Combining N-representability conditions on a budget: 8 electrons in 6 orbitals of formyl chloride with its C–H bond stretched to 1.75 Å

Formyl chloride (CHClO, SMILES O=CCl), with its C–H bond stretched from 1.10 to 1.75 Å. It lies in the xy plane. Bond lengths in Å: O–C 1.18. We keep 8 electrons in 6 localized RHF/6-31G orbitals, and freeze the other 24. Filled in the mean field: 1 = πz(O–C), 2 = p(O), 3 = σ(C–H), 4 = pz(Cl). Empty: 5 = σ*(C–H), 6 = πz*(O–C).

H = Σ h_pq E_pq + ½ Σ (pq|rs)(E_pq E_rs − δ_qr E_ps), where E_pq = a_p†a_q + b_p†b_q, and a and b annihilate up and down electrons. Our bounds are for this finite model, defined by these rounded integrals, with h_pq = h_qp, (pq|rs) = (qp|rs) = (rs|pq) and all others zero. Repulsion integrals under 4 were replaced by their mean field. All energies are in millihartree.
h11 = −3402, h22 = −3401, h33 = −2822, h44 = −2366, h55 = −2401, h66 = −2971, h14 = −22, h16 = −160, h23 = −174, h25 = 140, h35 = −412, h46 = 181
(11|11) = 589, (11|22) = 576, (11|33) = 325, (11|44) = 227, (11|55) = 324, (11|66) = 527, (22|22) = 711, (22|33) = 286, (22|44) = 212, (22|55) = 305, (22|66) = 484, (33|33) = 543, (33|44) = 231, (33|55) = 505, (33|66) = 395, (44|44) = 514, (44|55) = 227, (44|66) = 269, (55|55) = 517, (55|66) = 377, (66|66) = 549
(12|12) = 26, (13|13) = 14, (14|14) = 5, (15|15) = 9, (16|16) = 163, (23|23) = 9, (25|25) = 38, (26|26) = 14, (35|35) = 154, (36|36) = 35, (46|46) = 22, (56|56) = 21
(11|14) = −13, (11|16) = 97, (11|23) = 28, (11|25) = −57, (11|35) = 87, (11|46) = −54, (22|14) = −22, (22|16) = 151, (22|23) = 28, (22|25) = −98, (22|35) = 60, (22|46) = −47, (33|14) = 17, (33|16) = −86, (33|23) = 4, (33|25) = 50, (33|35) = 47, (33|46) = −33, (44|16) = −36, (44|23) = 4, (44|35) = 38, (44|46) = 53, (55|14) = 12, (55|16) = −60, (55|25) = 47, (55|46) = −28, (66|14) = 4, (66|16) = −5, (66|23) = 28, (66|25) = −24, (66|35) = 120, (66|46) = −51
(12|15) = −4, (12|26) = 16, (12|56) = −7, (13|15) = 9, (13|34) = 4, (13|36) = −22, (13|56) = −16, (14|16) = −27, (14|25) = 9, (14|35) = 7, (15|26) = −6, (15|36) = −15, (15|56) = −11, (16|25) = −55, (16|35) = −39, (23|25) = −5, (23|35) = 31, (23|46) = −4, (25|35) = −13, (34|36) = −7, (34|56) = −4, (35|46) = −14, (36|56) = 25

What is the best lower bound on the energy E of the lowest singlet that we can find, if the conditions that we add to P, Q and G may cost 1500 in all? The variational 2-RDM (two-electron reduced density matrix) lower bound, or bootstrap, is a semidefinite program. Its unknowns are the one- and two-body moments (expectation values), and it minimizes ⟨H⟩ under conditions that the true state meets. The moments that it finds, the minimizer, need not be those of any state. They can be taken real, and averaged over spin rotations and the changes of orbitals' signs that leave H unchanged. We start with the sum rules ⟨N⟩ = 8, ⟨E_pq N⟩ = 8⟨E_pq⟩ and ⟨S²⟩ = 0, and with ⟨O†O⟩ ≥ 0 for every O that removes two electrons (the P condition), adds two (Q) or moves one (G).

For orbital 1, say, α1 = a1†a1, β1 = b1†b1, α1′ = 1 − α1, n1 = E11, m1 = 2 − n1, S1 is its spin, and z1, s1 and d1 project on zero, single and double occupation. A configuration lists the number of electrons in each orbital. The upper bound comes from a trial state, here the lowest singlet eigenvector, at −14381.285. Its main configurations, with their weights rounded down, are 222200 91.2%, 220220 3.0%, 022202 3.0%, 112211 0.74%, 121211 0.54%, 211220 0.29%. Numbers are computed in floating point unless they are called proved. Proved bounds are rounded outwards. Unproved energies and gains can be off by 1 in their last digit, as we round them so that they add up. Working uses the printed numbers, an expectation value given without working uses the unrounded moments, and a 0 may be a small number rounded.

P, Q and G give −14385.723, which leaves a gap of 4.438. We show a few of the moments, rounded, in units of 10⁻⁴. We mostly pick ones that differ a lot from the trial state's, or that a test below depends on.
moment | meaning | trial state | minimizer
z1 | πz(O–C) empty | 331 | 350
z3 | σ(C–H) empty | 333 | 372
m1n6 | holes in πz(O–C) times electrons in πz*(O–C) | 1487 | 1664
m3n6 | holes in σ(C–H) times electrons in πz*(O–C) | 154 | 475
n5n6 | electrons in σ*(C–H) times electrons in πz*(O–C) | 222 | 551
S3·S6 | spin correlation of σ(C–H) and πz*(O–C) | 1 | 38
E61² | a pair from πz(O–C) to πz*(O–C) | −3483 | −3600
Against the trial state, the minimizer changes the terms of H that move no electrons by +5.57. Among the others, it saves most on moving a pair from πz(O–C) to πz*(O–C) (−1.90), then two electrons from πz(O–C) and σ(C–H) to σ*(C–H) and πz*(O–C) (−1.86), then two electrons from πz(O–C) and p(O) to σ*(C–H) and πz*(O–C) (−1.79).
With K = n5 + n6 electrons excited, ⟨K(K − 1)⟩/⟨K⟩ would be 1 for double excitations alone. It is 1.07 in the trial state and 1.43 in the minimizer, whose excitations come in larger bunches.

Erdahl's T1 condition is ⟨O†O + OO†⟩ ≥ 0 for any sum O of products of three annihilators. The three-body terms cancel. T2 is like T1, but for products of a creator followed by two annihilators. The negative eigenvalues of the whole T1 matrix, over spin orbitals, add up to −944 in those units, with most weight on products of the orbitals 356 (20%), 136 (13%), 135 (9%) and 116 (7%). Those of T2 add up to −6270, led by 1†35 (7%), 6†35 (6%), 5†16 (5%) and 6†16 (5%).

To find the numbered tests, we scan thousands of simple inequalities at the minimizer, and pick a few that it breaks, favouring short ones with a large estimated gain.

(1) The spin of πz*(O–C) can couple to σ(C–H) only while that holds one electron, and S3·S6 is −¾ in a singlet and ¼ in a triplet. So S3·S6 ≤ ¼ s3.
⟨¼ s3 − S3·S6⟩ = ¼(73) − 38 = −19.75, which is impossible. The trial state gives 24.

(2) X = n6 − m1, the electrons in πz(O–C) and πz*(O–C) less 2, takes integer values, so X² ≥ X.
⟨X⟩ = ⟨n6 − m1⟩ = 959 − 878 = 81
⟨X²⟩ = ⟨m1 + n6 + 2 z1 + 2 d6 − 2 m1n6⟩ = 878 + 959 + 2(350) + 2(423) − 2(1664) = 55
⟨½X(X − 1)⟩ = ½(55) − ½(81) = −13, which is impossible. The trial state gives 10.8. Mixing in 13/23.8 ≈ 55% of the trial state would repair it, so alone it can close at most that much of the gap.

(3) This tests the amplitude for moving two electrons from πz(O–C) and σ*(C–H) to σ(C–H) and πz*(O–C) with the T1 operators u = a1b3a6, v = a1b1a5 and w = a1a3b6, writing (u,v) for ⟨u†v + vu†⟩.
(u,u) = ⟨α1β3α6 + α1′β3′α6′⟩ = ⟨α6 + α1′β3′ − α1′α6 − β3′α6⟩ = 479 + 108 − 438 − 131 = 18
(v,v) = ⟨α1β1α5 + α1′β1′α5′⟩ = ⟨α5 + α1′β1′ − α1′α5 − β1′α5⟩ = 479 + 350 − 95 − 102 = 632
(w,w) = ⟨α1α3β6 + α1′α3′β6′⟩ = ⟨β6 + α1′α3′ − α1′β6 − α3′β6⟩ = 479 + 72 − 394 − 131 = 26
(u,v) = ⟨a6†b3†b1a5⟩ = 181
(u,w) = ⟨−a3†b6†b3a6⟩ = 25
(v,w) = ⟨−a3†b6†b1a5⟩ = −40
For O = 3u − v − w, (O,O) = 9(18) + 632 + 26 − 6(181) − 6(25) + 2(−40) = −496, which is impossible. The trial state gives 225.

(4) This tests the amplitude for moving two electrons from πz(O–C) and σ*(C–H) to σ(C–H) and πz*(O–C) with the T2 operators u = a5†a1a6 and v = b3†a1b1.
(u,u) = ⟨α1α5′α6 + α1′α5α6′⟩ = ⟨α6 + α1′α5 − α1′α6 − α5α6⟩ = 479 + 95 − 438 − 122 = 14
(v,v) = ⟨α1β1β3′ + α1′β1′β3⟩ = ⟨β3′ + α1′β1′ − α1′β3′ − β1′β3′⟩ = 409 + 350 − 108 − 72 = 579
(u,v) = ⟨a6†b3†b1a5⟩ = 181
For O = 4u − v, (O,O) = 16(14) + 579 − 8(181) = −645, which is impossible. The trial state gives 263. So alone it can close at most 645/908 ≈ 71% of the gap.

Braces limit O to some orbitals. Three sets in braces give the orbitals for each of O's three factors. Doublet or quartet limits O to that spin.
A condition's cost is its number of Lagrange multipliers: one for an equation or inequality, and r(r + 1)/2 for each spin block with r rows, which makes 2034 for P, Q and G. Its least eigenvalue is that of its matrix at the current minimizer, in the moments' units, with a row for each distinct product of operators. Its gain is the rise in the bound when we add it and solve again.
These are the candidates, each tried on its own. Some come from the tests. The others are of types drawn at random, with any orbitals picked from many choices for a large estimated gain, at this minimizer or at the one with another candidate added.
condition | cost | least eigenvalue | gain
(a) (4) alone | 1 | – | 0.650
(b) (2) alone | 1 | – | 0.084
(c) T2 on {2,3,5} | 423 | −19 | 0.327
(d) doublet T1 on {1,3}{3,5,6}{1,2,5,6} | 435 | −80 | 2.179
(e) quartet T2 on {1,2,3,5,6}†{1,5,6}{3,5,6} | 465 | −73 | 2.372
(f) doublet T1 on {1,3}{1,2,3,5}{2,3,5,6} | 465 | −79 | 2.133
(g) T1 on {1,3}{3,5,6}{1,2,5,6} | 480 | −80 | 2.179
(h) T1 on {3,5}{1,2,3}{1,2,5,6} | 480 | −84 | 1.973

Do the gains add? We try some pairs.
conditions | cost | sum of their gains | gain together
(a) and (b) | 2 | 0.734 | 0.680
(a) and (c) | 424 | 0.977 | 0.875
(a) and (d) | 436 | 2.829 | 2.179
(a) and (f) | 466 | 2.783 | 2.133
(a) and (g) | 481 | 2.829 | 2.179
(b) and (c) | 424 | 0.411 | 0.480
(b) and (e) | 466 | 2.456 | 2.372
(c) and (f) | 888 | 2.460 | 2.140
(c) and (g) | 903 | 2.506 | 2.241
(d) and (e) | 900 | 4.551 | 2.564
(e) and (h) | 945 | 4.345 | 2.745
(g) and (h) | 960 | 4.152 | 2.578
Of these pairs, (d) and (e) overlap most, by 1.987. (b) and (c) help each other most, by 0.069.

These are all the combinations that fit the budget and leave no room for another candidate.
conditions | cost | sum of their gains | gain together
(a), (b), (c), (d) and (e) | 1325 | 5.612 | 2.591
(a), (b), (c), (d) and (f) | 1325 | 5.373 | 2.531
(a), (b), (c), (d) and (g) | 1340 | 5.419 | 2.273
(a), (b), (c), (d) and (h) | 1340 | 5.213 | 2.608
(a), (b), (c), (e) and (f) | 1355 | 5.566 | 2.738
(a), (b), (c), (e) and (g) | 1370 | 5.612 | 2.591
(a), (b), (c), (e) and (h) | 1370 | 5.406 | 2.763
(a), (b), (c), (f) and (g) | 1370 | 5.373 | 2.531
(a), (b), (c), (f) and (h) | 1370 | 5.167 | 2.387
(a), (b), (c), (g) and (h) | 1385 | 5.213 | 2.608
(a), (b), (d), (e) and (f) | 1367 | 7.418 | 2.751
(a), (b), (d), (e) and (g) | 1382 | 7.464 | 2.566
(a), (b), (d), (e) and (h) | 1382 | 7.258 | 2.788
(a), (b), (d), (f) and (g) | 1382 | 7.225 | 2.516
(a), (b), (d), (f) and (h) | 1382 | 7.019 | 2.613
(a), (b), (d), (g) and (h) | 1397 | 7.065 | 2.605
(a), (b), (e), (f) and (g) | 1412 | 7.418 | 2.751
(a), (b), (e), (f) and (h) | 1412 | 7.212 | 2.763
(a), (b), (e), (g) and (h) | 1427 | 7.258 | 2.788
(a), (b), (f), (g) and (h) | 1427 | 7.019 | 2.613
We keep (a), (b), (d), (e) and (h). Adding up the separate gains would have chosen (a), (b), (d), (e) and (g), and lost 0.222.

The gap is now 1.650. What is still wrong with the minimizer?
moment | meaning | trial state | minimizer
n6 | electrons in πz*(O–C) | 852 | 896
m3n6 | holes in σ(C–H) times electrons in πz*(O–C) | 154 | 208
n5n6 | electrons in σ*(C–H) times electrons in πz*(O–C) | 222 | 281
E61² | a pair from πz(O–C) to πz*(O–C) | −3483 | −3527
E61E52 | electrons from πz(O–C) to πz*(O–C) and from p(O) to σ*(C–H) | 1603 | 1691
Against the trial state, the minimizer changes the terms of H that move no electrons by +2.89. Among the others, it saves most on moving two electrons from πz(O–C) and p(O) to σ*(C–H) and πz*(O–C) (−0.92), then a pair from πz(O–C) to πz*(O–C) (−0.72), then two electrons from σ(C–H) and pz(Cl) to σ*(C–H) and πz*(O–C) (−0.59).

The negative eigenvalues of T1 add up to −75, led by 356 (20%), 166 (18%), 255 (12%) and 135 (9%). Those of T2 add up to −1214, led by 1†35 (5%), 6†35 (5%), 5†56 (4%) and 5†16 (4%).

T2′ extends T2 by letting each of its two squares add its own single annihilators, on any of the same orbitals, to O.
Leaving out each addition in turn would lose 0.000, 0.003, 0.038, 0.183 and 0.222. So (4) could now be dropped. For comparison, P, Q and G would leave 1.219 with all of T1 at a cost of 2695, or 0.070 with all of T2′ at a cost of 30201.

For the conditions that we kept, the Lagrange multipliers write H as a constant plus terms with nonnegative expectation values (a sum-of-squares certificate, too long to print). Rounding them and the trial state, checking in exact arithmetic and rounding the result outwards proves −14382.935 ≤ E ≤ −14381.285.
Evaluating the certificate in the trial state shows where the remaining gap is, rounded so as to add up: 0.060 in P, 0.397 in Q, 0.808 in G, 0.027 in (2), 0.062 in doublet T1 on {1,3}{3,5,6}{1,2,5,6}, 0.203 in quartet T2 on {1,2,3,5,6}†{1,5,6}{3,5,6} and 0.093 in T1 on {3,5}{1,2,3}{1,2,5,6}. The other condition has under 0.001.